Four strictly correlated electrons in a row of three Gaussian dots

On a continuous line, the density ρ is a sum of normalized peaks, with weights 2 for exp(−x²), 1 for exp(−(x − 4)²) and 1 for exp(−0.25(x − 6)²). Pairs at distance d repel with w = 1/d. V is the least mean repulsion of any plan, a joint distribution of the four positions with density ρ.

Bounds on the repulsion are rounded outwards (lower ones down, upper ones up), but the terms of a sum to the nearest. Gaps come from the printed numbers.

Let N(x) be the mean number to the left of x. For falling, convex w, Seidl's plan is optimal (Colombo, De Pascale and Di Marino): draw t uniformly from (0, 1), and put the electrons where N(x) = t, t + 1, t + 2 and t + 3. It keeps the count in every interval as steady as whole numbers allow. Here the electrons' territories meet at x = 0.00, 2.00 and 4.67.

To bound its energy, cut t into K equal slices. Since w is convex, a pair's mean repulsion in a slice is at least w at its mean distance (Jensen), and at most the chord of w there, drawn across all distances that the positions' ranges allow (w at the least, if they are unbounded). For K = 5, with the chords from unrounded positions:
t | ranges of the positions | mean positions | repulsion ≥ | ≤
0 to 0.2 | −∞ to −0.91, 0.00 to 0.18, 2.00 to 3.33, 4.67 to 5.09 | −1.24, 0.09, 2.94, 4.87 | 0.752 + 0.239 + 0.164 + 0.351 + 0.209 + 0.518 ≥ 2.23 | 2.83
0.2 to 0.4 | −0.91 to −0.60, 0.18 to 0.37, 3.33 to 3.72, 5.09 to 5.67 | −0.74, 0.27, 3.54, 5.37 | 0.990 + 0.234 + 0.164 + 0.306 + 0.196 + 0.546 ≥ 2.43 | 2.55
0.4 to 0.6 | −0.60 to −0.37, 0.37 to 0.60, 3.72 to 4.03, 5.67 to 6.36 | −0.479, 0.479, 3.879, 6.011 | 1.044 + 0.229 + 0.154 + 0.294 + 0.181 + 0.469 ≥ 2.37 | 2.47
0.6 to 0.8 | −0.37 to −0.18, 0.60 to 0.91, 4.03 to 4.33, 6.36 to 7.19 | −0.27, 0.74, 4.18, 6.75 | 0.990 + 0.225 + 0.142 + 0.291 + 0.166 + 0.389 ≥ 2.20 | 2.29
0.8 to 1 | −0.18 to 0.00, 0.91 to 2.00, 4.33 to 4.67, 7.19 to ∞ | −0.09, 1.23, 4.49, 7.98 | 0.758 + 0.218 + 0.124 + 0.307 + 0.148 + 0.287 ≥ 1.84 | 2.17

Averaging over the slices, with the last upper bound standing for V in gap/V:
K | V ≥ | V ≤ | gap/V | time
1 | 2.16 | no bound | – | 0.02 s
2 | 2.18 | 3.75 | 70% | 0.02 s
5 | 2.214 | 2.462 | 11% | 0.03 s
20 | 2.2268 | 2.2486 | 0.98% | 0.1 s
100 | 2.22830 | 2.23001 | 0.077% | 0.6 s
500 | 2.228418 | 2.228596 | 0.0080% | 3 s

The dual certificate is the Kantorovich potential u, whose slope at x is the leftward force from the other electrons when one is at x. With u(−∞) = 0, uncertified and from unrounded positions:
x | ρ | N(x) | the others | u′ | u
−1 | 0.42 | 0.157 | 0.1, 3.2, 5.0 | 0.85 | 1.44
0 | 1.1 | 1.000 | −3.1, 2.0, 4.7 | 0.19 | 2.43
1 | 0.42 | 1.843 | −0.1, 4.4, 7.4 | −0.66 | 1.64
3 | 0.24 | 2.096 | −1.2, 0.1, 4.9 | 0.12 | 1.29
4 | 0.67 | 2.579 | −0.4, 0.6, 6.3 | 0.06 | 1.42
5 | 0.43 | 3.161 | −1.0, 0.1, 3.2 | −0.39 | 1.30
6 | 0.29 | 3.498 | −0.5, 0.5, 3.9 | −0.28 | 0.96
7 | 0.22 | 3.760 | −0.2, 0.8, 4.3 | −0.18 | 0.73
8 | 0.10 | 3.921 | −0.1, 1.2, 4.5 | −0.12 | 0.58
9 | 0.030 | 3.983 | 0.0, 1.7, 4.6 | −0.08 | 0.48

Moving the peaks, with their shapes fixed (K = 200):
centres | V ≥ | V ≤
0, 2, 3 | 3.48055 | 3.48132
0, 3, 4.5 | 2.63617 | 2.63683
0, 6, 9 | 1.80988 | 1.81069
0, 8, 12 | 1.58805 | 1.58892